Raising a lower bound one Pauli string at a time: 8 electrons in 8 orbitals of 1,2,4-triazole

1,2,4-triazole (C₂H₃N₃, SMILES c1nc[nH]n1, with its heavy atoms numbered from the left). Bond lengths in Å: C1–N2, C3–N4 1.35; N2–C3, C1–N5 1.31; N4–N5 1.34. We keep 8 electrons in 8 localized RHF/6-31G* orbitals, and freeze the other 28. Filled in the mean field: 1 = σ(C1–N5), 2 = σ(N4–N5), 3 = π(N2–C3), 4 = π(C1–N5). Empty: 5 = π*(N2–C3–N4), 6 = π*(N2–C1–N5), 7 = σ*(N4–N5), 8 = σ*(C1–N5).

We keep only the states in which each of the orbital pairs (1, 8), (2, 7), (3, 5) and (4, 6) holds one up and one down electron. Each electron is then a qubit, which is 0 in the first orbital of its pair and 1 in the second. Qubits 1, 2, 3 and 4 are the pairs' up electrons, and 5, 6, 7 and 8 their down electrons. Leaving out states can only raise the energy, so a lower bound for these qubits is not one for the whole active space. In Pauli strings, with rounded coefficients in millihartree and without its constant or any very small terms, H is defined as the average of this sum and its image under the exchange of qubits 1 ↔ 5, 2 ↔ 6, 3 ↔ 7 and 4 ↔ 8:
16 X1 − 1310 Z1 + 74 X2 − 1141 Z2 − 31 X3 − 432 Z3 − 8 X4 − 397 Z4 + 76 X1X2 + 13 X1Z2 − 3 Y1Y2 − 2 Z1X2 + 21 X1X3 + 30 X1Z3 − 7 Z1X3 − 4 Z1Z3 − 147 X1X4 − 41 X1Z4 + 19 Y1Y4 + 14 Z1X4 − 8 Z1Z4 + 162 X1X5 − 27 X1Z5 + 20 Z1Z5 + 107 X1X6 + 24 X1Z6 − 5 Z1X6 + 18 X1X7 + 34 X1Z7 − 9 Z1X7 − 6 Z1Z7 − 214 X1X8 − 49 X1Z8 + 20 Z1X8 + 18 Z1Z8 − 31 X2X3 − 30 X2Z3 − 71 X2X4 − 15 X2Z4 + 4 Y2Y4 − 12 Z2X4 − 4 Z2Z4 + 186 X2X6 + 35 X2Z6 + 19 Z2Z6 − 34 X2X7 − 36 X2Z7 − 2 Z2X7 − 101 X2X8 − 21 X2Z8 − 15 Z2X8 − 47 X3X4 + 3 X3Z4 + 10 Y3Y4 − 15 Z3X4 − 8 Z3Z4 + 99 X3X7 + 83 X3Z7 + 29 Z3Z7 − 24 X3X8 − 35 X3Z8 − 42 Z3X8 − 19 Z3Z8 + 121 X4X8 + 57 X4Z8 + 15 Z4Z8

E₀ is the lowest eigenvalue of this H. Its energy is linear in the moments, the expectation values of Pauli strings. As H is real, we can take the state to be real, so that strings with an odd number of Y's have moment zero. We also average the state over the exchange, so that a string and its image have the same moment. Minimizing ⟨H⟩ over all values of the moments that meet a chosen set of necessary conditions is a semidefinite program, and gives a lower bound (the moment or sum-of-squares hierarchy, or bootstrap).

The conditions that we impose are:
- Box bounds: every moment is within ±1.
- The square O†O has ⟨O†O⟩ ≥ 0 for every real combination O of the operators in a chosen basis, so that their moment matrix ⟨A†B⟩ is positive semidefinite. The basis can hold 1 and any string on one or two qubits, times i if it has an odd number of Y's. Products follow from X² = Y² = Z² = 1, XY = iZ, YZ = iX and ZX = iY. A moment enters the program when it first appears in H or in a condition, so a larger basis can bring new unknowns. So we test a candidate on the known part of its matrix, leaving out the operators whose products with it are new moments.

This H is small enough to diagonalize, so we do that first. To make a trial state, we take the main kets of the exact lowest state, and optimize and round their amplitudes. This trial state, which we don't normalize, gives an upper bound. Its kets give the qubits in order, with Z = 1 on 0 and Z = −1 on 1.
ψ = 100|00000000⟩ − 12|00010001⟩ − 10|00100010⟩ − 8|01000100⟩ − 6|10001000⟩ + 5|00011000⟩ + 5|10000001⟩ + 3|10010000⟩ + 3|00110000⟩ + 3|00001001⟩ + 3|00000011⟩ − 2|00100000⟩ − 2|00010000⟩ − 2|01001000⟩ − 2|10000100⟩ + 2|00010100⟩ − 2|00000010⟩ − 2|00000001⟩ + 2|01000001⟩ + 2|00110011⟩ − |11000000⟩ + |01100000⟩ + |01010000⟩ + |00100100⟩ − |00001100⟩ + |11001100⟩ + |01000010⟩ + |10101010⟩ + |01100110⟩ + |10011001⟩ + |00000101⟩ + |01010101⟩
Its energy is U ≈ −3299.558, and its correlation energy, counted from its first ket, is 72. By the gap we mean U minus the lower bound, and by a gain or loss a rise or fall of the lower bound. We also use E₀ to judge our progress and decide when to stop.

We start with these operators in the basis:
Basis: 1, X1, Z1, X2, Z2, X3, Z3, X4, Z4, X5, Z5, X6, Z6, X7, Z7, X8, Z8
The bound is then −3994.

At each step we look for single operators or small groups that would rule out the current minimizer, and shortlist them, mainly by cheap estimates that use ψ. We try each candidate by solving again, and keep the one that raises the bound most per operator. Those that we show or work through are picked afterwards: the winner, and a sample that favours large gains and violations. Choices are made before rounding, and ties or very near ties are broken arbitrarily. Gains, losses and computed bounds follow from the rounded gaps, so a very small gain or loss shows as zero. Moments, matrix entries, weights and other diagnostics are each rounded from unrounded values, so they can disagree in the last digits, or show as zero when small. Numbers are computed in floating point unless they are called proved. Proved bounds are rounded outwards, and the windows between them come from the printed numbers, as do percentages. By the minimizer we mean the optimal moments, taken near their analytic centre if they aren't unique.

The dual solution is a certificate: it writes ⟨H⟩ as the bound plus nonnegative terms, such as weighted squares. A term's slack is its value in ψ, so the slacks add up to the gap and show where the bound, or ψ, falls short. In a tight certificate, an operator's square can therefore have a large weight only if the operator nearly annihilates ψ. A certificate's split into squares isn't unique, so squares that we quote in different places can come from different splits. If a square averages to −v at the minimizer, forcing it up to zero should raise the bound by about kv²/2, where k is its stiffness. A new operator often gains more than that, since it allows other squares too. One extra solve gives the stiffness of every square: 1/k = gᵀ(∇²Φ)⁻¹g, where g is the gradient of that average with respect to the independent moments, and Φ = −μ Σ log det is the interior-point solver's barrier, summed over the blocks and scalar inequalities, at the central path's point with μ = gap/200.

Step 1. The gap is 694. We try 33 candidates, and show 9.
(a) The minimizer has ⟨X2X6⟩ = −1.00 (−0.16 in ψ; coefficient 186 in ⟨H⟩, counting every term with this moment) and ⟨Z2⟩ = 1.00. For O = Z2 − X2X6 − 1.4,
⟨O†O⟩ = 3.96 − 2.8⟨Z2⟩ + 2.8⟨X2X6⟩ = 3.96 − 2.80 − 2.80 = −1.64, against 0.76 in ψ.
Adding X2X6 would bring in 6 new moments, and give the enlarged matrix the lowest eigenvalue −0.48, whose eigenvector's square has stiffness 6400, which suggests a gain of 737, except that a gain can't exceed the gap. It gains 168.
(b) The minimizer has ⟨X1X6⟩ = −1.00 (−0.03 in ψ; coefficient 107 in ⟨H⟩) and ⟨Z1⟩ = 1.00. For O = X1 + 0.7 iY1 + 0.7 X6,
⟨O†O⟩ = 1.98 − 1.4⟨Z1⟩ + 1.4⟨X1X6⟩ = 1.98 − 1.40 − 1.40 = −0.82, against 0.55 in ψ.
Adding iY1 would give eigenvalue −0.56 and stiffness 420, so we expect 66. It gains 248.
Gains from other candidates: iY1 and iY4 → 390; iY5 and iY8 → 390; iX1Y4 → 97; iY1X4 → 104; iZ1Y4 → 167; iY3X7 → 87; iZ5Y8 → 167.
We keep iY1. To see why iY1 and X1 go together, note that iY1|00000000⟩ = −X1|00000000⟩. So this ket of ψ is annihilated by iY1 + X1. Its square averages to 0.030 in ψ, against 1.0 for iY1 alone. The new certificate has iY1 in the square of X1 + 0.99 iY1 − 0.16 X8 + 0.13 X5 + …, with weight 620.

Step 2. The gap is 446. We try 29 candidates, and show 7.
Terms with most slack, taking at most one from each block: the square of X6 + 0.99 X2 − 0.32 X8 − 0.3 X4 + … with weight 95 has 167.
(a) The minimizer has ⟨X2X4⟩ = −1.00 (0.01 in ψ; coefficient −71 in ⟨H⟩), ⟨Y2Y4⟩ = −1 (−0.03 in ψ; coefficient 4 in ⟨H⟩) and ⟨Z2Z4⟩ = 1.00. For O = Z6 − Z8 + iY6X8,
⟨O†O⟩ = 3 − 2⟨Z2Z4⟩ + 2⟨X2X4⟩ + 2⟨Y2Y4⟩ = 3.00 − 2.00 − 2.00 − 2.00 = −3.00, against 1.1 in ψ.
Adding iY6X8 would bring in the new moment ⟨Y1Y6X8⟩, and give eigenvalue −1.0 and stiffness 29, so we expect 15. It gains 39.
(b) The minimizer has ⟨Y1Y2⟩ = 1 (0.03 in ψ; coefficient −3 in ⟨H⟩), ⟨Z1⟩ = 0.99, ⟨Z2⟩ = 1.00 and ⟨X1X2⟩ = 0.11. For O = iY1 − iY2 − 0.7 X2 + 0.6 X1,
⟨O†O⟩ = 2.85 − 2⟨Y1Y2⟩ − 1.2⟨Z1⟩ − 1.4⟨Z2⟩ − 0.84⟨X1X2⟩ = 2.85 − 2.00 − 1.19 − 1.40 − 0.09 = −1.83, against 0.24 in ψ.
Adding iY2 would give eigenvalue −0.82 and stiffness 36, so we expect 12. It gains 206.
Gains from other candidates: iY1Z4 and iZ1Y4 → 141; iZ1Y4 → 117; iX2Y6 → 160; X2Z6 → 160; iY2X6 → 160.
We keep iY2. Note that iY2|00000000⟩ = −X2|00000000⟩. So this ket of ψ is annihilated by iY2 + X2. Its square averages to 0.030 in ψ, against 1.0 for iY2 alone. The new certificate has iY2 in the square of X2 + 0.98 iY2 + 0.17 X6 + 0.13 Z2 + …, with weight 534.

Step 3. The gap is 240.1. We try 30 candidates, and show 11.
Terms with most slack: the square of X3 + X7 − 0.92 X8 − 0.89 X4 + … with weight 35 has 94.
(a) The minimizer has ⟨Y2Y4⟩ = −1 (−0.03 in ψ; coefficient 4 in ⟨H⟩), ⟨Y1Y4⟩ = −1 (−0.08 in ψ; coefficient 19 in ⟨H⟩), ⟨Z4⟩ = 1.00 and ⟨Y1Y2⟩ = 0.03. For O = iY4 + 0.6 iY1 + 0.6 iY2 + 0.6 X4,
⟨O†O⟩ = 2.08 + 1.2⟨Y1Y4⟩ + 1.2⟨Y2Y4⟩ − 1.2⟨Z4⟩ + 0.72⟨Y1Y2⟩ = 2.08 − 1.20 − 1.20 − 1.20 + 0.02 = −1.50, against 0.82 in ψ.
Adding iY4 would give eigenvalue −1.0 and stiffness 77, so we expect 39. It gains 115.7.
(b) The minimizer has ⟨X4X8⟩ = −1.00 (−0.23 in ψ; coefficient 121 in ⟨H⟩). For O = Z8 + 0.7 iX4Y8 − 0.7,
⟨O†O⟩ = 1.98 + 1.4⟨X4X8⟩ − 1.4⟨Z4⟩ = 1.98 − 1.40 − 1.40 = −0.82, against 0.31 in ψ.
Adding iX4Y8 would bring in the new moments ⟨Y4Y8⟩, ⟨Y1X4Y8⟩ and ⟨Y2X4Y8⟩, and give eigenvalue −0.56 and stiffness 2600, so we expect 408, except that a gain can't exceed the gap. It gains 87.3.
Gains from other candidates: iZ1Y2, iY1Z4 and iZ1Y4 → 115.9; iZ1Y4 → 95.3; iZ3Y5 and iZ3Y8 → 108.7; X4X8 → 88.9; X4Z8 → 81.4; iY4X8 → 87.3; iX5Y8 → 17.5; iZ5Y8 → 94.1; iY7X8 → 25.0.
We keep iY4. Note that iY4|00000000⟩ = −X4|00000000⟩. So this ket of ψ is annihilated by iY4 + X4. Its square averages to 0.077 in ψ, against 1.0 for iY4 alone. The new certificate has iY4 in the square of X4 + 0.92 iY4 + 0.37 X8 + 0.07 iY1 + …, with weight 142, and its cross terms with iY4 supply all of the coefficient 19 of ⟨Y1Y4⟩ in ⟨H⟩.

Step 4. The gap is 124.4. We try 30 candidates, and show 10.
Terms with most slack: the square of X3 + 0.98 X7 + 0.37 Z7 + 0.35 Z3 + … with weight 53 has 86.
(a) The minimizer has ⟨Y3Y4⟩ = −1 (−0.06 in ψ; coefficient 10 in ⟨H⟩) and ⟨Z3⟩ = 0.99. For O = iY3 + 0.7 X3 + 0.7 iY4,
⟨O†O⟩ = 1.98 − 1.4⟨Z3⟩ + 1.4⟨Y3Y4⟩ = 1.98 − 1.39 − 1.40 = −0.81, against 0.53 in ψ.
Adding iY3 would bring in the new moments ⟨Y1Y3⟩ and ⟨Y2Y3⟩, and give eigenvalue −0.74 and stiffness 550, so we expect 151, except that a gain can't exceed the gap. It gains 112.0.
(b) The minimizer has ⟨X3X7⟩ = −0.97 (−0.20 in ψ; coefficient 99 in ⟨H⟩) and ⟨Z1Z3⟩ = 0.95. For O = X3 + 0.7 X7 + 0.7 iZ1Y3,
⟨O†O⟩ = 1.98 + 1.4⟨X3X7⟩ − 1.4⟨Z1Z3⟩ = 1.98 − 1.36 − 1.33 = −0.71, against 0.36 in ψ.
Adding iZ1Y3 would bring in the new moments ⟨Y1Y3⟩, ⟨Z1Y2Y3⟩ and ⟨Z1Y3Y4⟩, and give eigenvalue −0.46 and stiffness 1900, so we expect 201, except that a gain can't exceed the gap. It gains 82.3.
Gains from other candidates: iY7 → 102.7; iY7, iY7X8 and iZ7Y8 → 112.3; iZ1Y4 → 2.1; iZ1Y7 and iZ1Y8 → 92.7; iZ2Y3 → 80.5; iY3Z4 → 70.5; X3X7 → 83.1; iX4Y8 → 8.2.
We keep iY3. Note that iY3|00000000⟩ = −X3|00000000⟩. So this ket of ψ is annihilated by iY3 + X3. Its square averages to 0.046 in ψ, against 1.0 for iY3 alone. The new certificate has iY3 in the square of X3 + 0.97 iY3 + 0.29 Z3 − 0.3 + …, with weight 180.

Step 5. The gap is 12.39. We try 29 candidates, and show 9.
The minimizer has ⟨Z3Z7⟩ = 0.83 (0.99 in ψ), ⟨X3X7⟩ = −0.27 (−0.20 in ψ; coefficient 99 in ⟨H⟩) and ⟨Z3⟩ = 0.957. For O = Z3 + Z7 − 0.5 X3X7 − 2,
⟨O†O⟩ = 6.25 + 2⟨Z3Z7⟩ − 8⟨Z3⟩ + 2⟨X3X7⟩ = 6.25 + 1.66 − 7.66 − 0.54 = −0.29, against 0.029 in ψ.
Adding X3X7 would bring in 6 new moments, and give eigenvalue −0.047 and stiffness 3400, so we expect 3.8. It gains 3.13.
Gains from other candidates: iY7 and Z3X7 → 2.83; X2X6 → 1.08; Z2Z8 → 0.21; Z3Z4 → 0.35; Z3Z7 → 1.26; X4X8 → 2.73; X4Z8 → 2.68; Z4Z8 → 1.78.
We keep X3X7. The new certificate has X3X7 in the square of iY3 + 0.99 X3 − 0.22 X3X7 − 1 + …, with weight 57, and its cross terms with X3X7 supply 25 of the coefficient 99 of ⟨X3X7⟩ in ⟨H⟩.

Step 6. The gap is 9.26. We try 30 candidates, and show 12.
(a) The minimizer has ⟨Z1Z4⟩ = 0.987 (0.95 in ψ) and ⟨X4X8⟩ = −0.29 (−0.23 in ψ; coefficient 121 in ⟨H⟩). For O = Z5 − Z8 − 0.3 iX4Y8,
⟨O†O⟩ = 2.09 − 2⟨Z1Z4⟩ + 0.6⟨X4X8⟩ = 2.090 − 1.974 − 0.174 = −0.058, against 0.052 in ψ.
Adding iX4Y8 would bring in 4 new moments, and give eigenvalue −0.046 and stiffness 760, so we expect 0.80. It gains 1.04.
(b) The minimizer has ⟨Z4Z8⟩ = 0.78 (0.98 in ψ) and ⟨Z4⟩ = 0.943. For O = X4 + 0.5 iY4 − 0.5 X4Z8 + 0.3 X8,
⟨O†O⟩ = 1.59 − 2⟨Z4⟩ + 0.6⟨X4X8⟩ + 0.5⟨Z4Z8⟩ = 1.590 − 1.886 − 0.174 + 0.390 = −0.080, against 0.020 in ψ.
Adding X4Z8 would bring in 13 new moments, and give eigenvalue −0.051 and stiffness 2800, so we expect 3.6. It gains 1.81.
Gains from other candidates: Z1X4 → 0.72; iZ1Y4 → 1.37; X1Z5 → 0.86; Z1Z8 → 1.40; X2X6 → 1.08; Z2Z8 → 0.24; Z4Z5 → 1.40; Z4Z6 → 0.24; X4X8 → 1.71; Z4Z8 → 1.13.
We keep X4Z8. Note that X4Z8|00000000⟩ = X4|00000000⟩. So this ket of ψ is annihilated by X4Z8 − X4. Its square averages to 0.077 in ψ, against 1.0 for X4Z8 alone. The new certificate has X4Z8 in the square of X4 + 0.56 iY4 − 0.42 X4Z8 + 0.09 Z8 + …, with weight 37, and its cross terms with X4Z8 supply −2.9 of the coefficient −8 of ⟨X4⟩ in ⟨H⟩.

Step 7. The gap is 7.45. We try 29 candidates, and show 10.
Terms with most slack: the square of X1 + 0.93 iY1 − 0.69 X4 − 0.52 iY4 + … with weight 204 has 2.4.
(a) The minimizer has ⟨Z2Z6⟩ = 0.932 (1.00 in ψ), ⟨Z2⟩ = 0.983 and ⟨X2X6⟩ = −0.165. For O = X2 + 0.5 iY2 − 0.5 X2Z6 + 0.2 X6,
⟨O†O⟩ = 1.54 − 2⟨Z2⟩ + 0.4⟨X2X6⟩ + 0.5⟨Z2Z6⟩ = 1.540 − 1.966 − 0.066 + 0.466 = −0.026, against 0.0052 in ψ.
Adding X2Z6 would bring in 14 new moments, and give eigenvalue −0.018 and stiffness 19000, so we expect 3.1. It gains 1.02.
(b) The minimizer has ⟨X1Z4X8⟩ = 0.260 (0.10 in ψ; coefficient 0 in ⟨H⟩) and ⟨Z1⟩ = 0.983. For O = X1 + iY1 − 0.3 Z4X8,
⟨O†O⟩ = 2.09 − 2⟨Z1⟩ − 0.6⟨X1Z4X8⟩ = 2.090 − 1.966 − 0.156 = −0.032, against 0.061 in ψ.
Adding Z4X8 would bring in the new moment ⟨Y4Y8⟩, and give eigenvalue −0.083 and stiffness 370, so we expect 1.3. It gains 0.43.
Gains from other candidates: iY1Z5 → 0.42; Z1Z8 → 0.40; X2X6 → 0.99; Z2Z6 → 0.63; iX3Y7 → 0.90; iY3X7 → 0.92; iZ3Y8 → 0.55; Z4X7 → 0.89.
We keep X2Z6. The new certificate has X2Z6 in the square of X2 + 0.55 iY2 − 0.45 X2Z6 + 0.15 X6 + …, with weight 42.

Step 8. The gap is 6.43. We try 29 candidates, and show 6.
The off-diagonal moments that lower the minimizer's energy most, relative to ψ, are ⟨X1X8⟩ = 0.100 (0.085 in ψ; coefficient −214 in ⟨H⟩), ⟨X4X8⟩ = −0.253 (−0.228 in ψ; coefficient 121 in ⟨H⟩), ⟨X3X7⟩ = −0.224 (−0.197 in ψ; coefficient 99 in ⟨H⟩) and ⟨X2X8⟩ = 0.049 (0.033 in ψ; coefficient −101 in ⟨H⟩).
add | lowest eigenvector of the enlarged matrix | eigenvalue −v | eigenvector's square in ψ | k | kv²/2 | gain
Z1Z8 | 0.5 Z1 − 0.5 Z1Z8 + 0.5 Z8 − 0.5 + … | −0.027 | 0.010 | 1300 | 0.47 | 0.40
iY3X7 | 0.5 X3X7 + 0.5 iY3X7 − 0.4 Z8 − 0.4 Z4 + … | −0.19 | 0.049 | 130 | 2.3 | 0.92
iY3Z8 | 0.8 X3 + 0.5 iY3Z8 + 0.3 iY3 + 0.2 X7 + … | −0.031 | 0.020 | 2100 | 1.0 | 0.97
Z4X7 | 0.5 X3 + 0.5 X7 + 0.5 iY3 − 0.5 Z4X7 + … | −0.10 | 0.020 | 600 | 3.0 | 0.87
iY4X8 | 0.8 Z4 − 0.3 Z1 − 0.2 Z7 + 0.2 iY4X8 + … | −0.045 | 0.060 | 960 | 1.0 | 0.80
iY5Z8 | 0.5 X5 − 0.5 X4Z8 + 0.5 iY5Z8 + 0.4 X4 + … | −0.074 | 0.021 | 190 | 0.52 | 0.24
We keep iY3Z8.

Step 9. The gap is 5.46. We try 30 candidates, and show 10.
Terms with most slack: the square of X1 + 0.93 iY1 − 0.57 X4 + 0.53 X2 + … with weight 278 has 2.0.
add | eigenvector | −v | in ψ | k | kv²/2 | gain
Z1X4 | 0.5 iY4 + 0.5 Z1X4 + 0.4 iY1 + 0.4 X1 + … | −0.0094 | 0.011 | 13000 | 0.57 | 0.35
X1Z5 | 0.8 X1 + 0.4 iY1 − 0.4 X1Z5 + 0.09 X5 + … | −0.010 | 0.0053 | 39000 | 2.0 | 0.58
iY1Z5 | 0.7 iY1 + 0.5 X1 − 0.3 iY1Z5 − 0.3 X4 + … | −0.0055 | 0.012 | 71000 | 1.1 | 0.37
Z1Z5 | 0.5 Z1 + 0.5 Z5 − 0.5 Z1Z5 − 0.5 | −0.032 | 0.015 | 6600 | 3.4 | 0.66
Z1Z8 | 0.5 Z1 − 0.5 Z1Z8 + 0.5 Z8 − 0.5 + … | −0.030 | 0.010 | 1400 | 0.63 | 0.49
iZ3Y5 | 0.5 X4Z8 − 0.5 X5 − 0.5 iZ3Y5 − 0.4 X4 + … | −0.059 | 0.021 | 200 | 0.35 | 0.23
X4Z5 | 0.6 X4Z8 − 0.5 X4Z5 + 0.4 iY4 + 0.4 X4 + … | −0.032 | 0.021 | 1000 | 0.51 | 0.55
iX4Y8 | 0.6 Z8 − 0.4 Z5 + 0.4 Z2 + 0.2 iX4Y8 + … | −0.016 | 0.027 | 68 | 0.01 | 0.14
Z4X8 | 0.5 Z4X8 − 0.5 X1 − 0.4 iY1 − 0.4 X8 + … | −0.080 | 0.010 | 390 | 1.2 | 0.48
X5Z8 | 0.6 X4 − 0.5 X5Z8 − 0.5 X4Z8 + 0.5 X5 + … | −0.12 | 0.016 | 57 | 0.41 | 0.25
We keep Z1Z5.

Step 10. The gap is 4.80. We try 29 candidates, and show 8.
The minimizer has ⟨X1Z4X8⟩ = 0.25 (0.10 in ψ; coefficient 0 in ⟨H⟩), ⟨Z1⟩ = 0.98, ⟨Z4⟩ = 0.95 and ⟨X1X8⟩ = 0.10. For O = X1 + 0.9 iY1 − 0.8 Z4X8 + 0.6 X8,
⟨O†O⟩ = 2.81 − 1.8⟨Z1⟩ − 1.6⟨X1Z4X8⟩ + 1.2⟨X1X8⟩ − 0.96⟨Z4⟩ = 2.810 − 1.764 − 0.400 + 0.120 − 0.912 = −0.146, against 0.061 in ψ.
Adding Z4X8 would bring in the new moments ⟨Y4Y8⟩, ⟨Y3Z4Y8⟩ and ⟨X2Z4Z6X8⟩, and give eigenvalue −0.080 and stiffness 350, so we expect 1.1. It gains 0.42.
Gains from other candidates: X1X8 → 0.35; iZ2Y5 → 0.16; iX3Y7 → 0.12; iY3X7 → 0.12; X4X5, iX4Y5 and iY4X5 → 0.45; X4Z5 → 0.38; X5Z8 → 0.21.
We keep Z4X8. The new certificate has Z4X8 in the square of iY4 + X4 + 0.17 Z4X8 − 0.17 Z7 + …, with weight 121, and its cross terms with Z4X8 supply 42 of the coefficient 121 of ⟨X4X8⟩ in ⟨H⟩.

Step 11. The gap is 4.38. We try 30 candidates, and show 6.
Off the diagonal, the energy is lowered most by ⟨X1X8⟩ = 0.095 (0.085 in ψ; coefficient −214 in ⟨H⟩), ⟨X3X7⟩ = −0.216 (−0.197 in ψ; coefficient 99 in ⟨H⟩) and ⟨X4X8⟩ = −0.243 (−0.228 in ψ; coefficient 121 in ⟨H⟩).
add | eigenvector | −v | in ψ | k | kv²/2 | gain
iY1X5 | 0.8 Z1 − 0.3 Z1Z5 + 0.3 Z8 + 0.09 iY1X5 + … | −0.0078 | 0.012 | 11000 | 0.33 | 0.24
X1Z8, iY1Z8 | 0.5 X1 − 0.5 X1Z8 + 0.5 iY1 − 0.5 iY1Z8 + … | −0.042 | 0.0052 | 490 | 0.43 | 0.25
iX3Y7 | 0.5 iX3Y7 + 0.5 X3X7 − 0.4 Z1Z5 + 0.3 Z7 + … | −0.086 | 0.025 | 10 | 0.04 | 0.12
X4Z5 | 0.7 X4 + 0.5 iY4 − 0.4 X4Z5 + 0.2 X4Z8 + … | −0.014 | 0.0052 | 4900 | 0.48 | 0.31
iY4Z8 | 0.5 iY4Z8 + 0.4 X4Z8 − 0.3 X3 − 0.3 Z7 + … | −0.013 | 0.0087 | 1000 | 0.08 | 0.16
iZ4Y8 | 0.5 iZ4Y8 + 0.4 Z4X8 + 0.4 X3 + 0.3 iY3 + … | −0.055 | 0.0042 | 24 | 0.04 | 0.28
We keep X4Z5.

In tables, O combines the new operators, and perhaps some already in the basis, so that its square has a negative average at the minimizer.

Steps 12 to 14, showing only what we keep:
step | gap | add | O | ⟨O†O⟩ | in ψ | gain
12 | 4.07 | iZ4Y8 | X2Z6 − Z4X8 − 0.9 X2 − 0.9 iZ4Y8 − 0.2 iY4 | −0.062 | 0.050 | 0.26
13 | 3.81 | iY3X7 | Z3 − 0.9 Z1Z5 + 0.9 iY3X7 + 0.8 X3X7 | −0.32 | 0.050 | 0.26
14 | 3.55 | Z1X8 | X2 + iY2 − Z1X8 + 0.9 X8 | −0.093 | 0.056 | 0.19

With 14 operators added, the bound is −3302.92 and the gap is 3.36. We stop here to keep the program small.

To see which of the first 13 choices still matter, we take each out of the final basis in turn:
operators | gain when added | loss if removed now
iY1 | 248 | 161.8
iY2 | 206 | 22.81
iY4 | 115.7 | 34.7
iY3 | 112.0 | 13.64
X3X7 | 3.13 | 2.86
X4Z8 | 1.81 | 0.53
X2Z6 | 1.02 | 0.98
iY3Z8 | 0.97 | 0.14
Z1Z5 | 0.66 | 0.43
Z4X8 | 0.42 | 0.47
X4Z5 | 0.31 | 0.54
iZ4Y8 | 0.26 | 0.25
iY3X7 | 0.26 | 0.29

The sum-of-squares certificate for the conditions that we chose, rounded to rational numbers and verified in exact arithmetic, proves E₀ ≥ −3302.92. These are some of its main squares:
weight | operator | slack
632 | X1 + 0.99 iY1 + 0.13 X5 − 0.11 X4 + … | 0.82
578 | X2 + 0.96 iY2 + 0.16 X6 − 0.06 X8 + … | 0.81
172 | X3 + 0.96 iY3 + 0.31 Z3 − 0.37 + … | 0.61
161 | X4 + 0.95 iY4 + 0.3 Z4X8 − 0.1 X5 + … | 0.41
50 | Z4X8 + 0.84 iZ4Y8 + 0.19 iY4 − 0.11 X8 + … | 0.13
5.7 | X3X7 − 0.88 Z7 + 0.74 iY3X7 + 1.33 + … | 0.07

With the trial state, we have proved −3302.92 ≤ E₀ ≤ −3299.55, a window of 3.37, or 4.7% of ψ's correlation energy. Our earlier diagonalization gave E₀ ≈ −3301.69, so the lower bound is off by 1.23 and the upper by 2.14.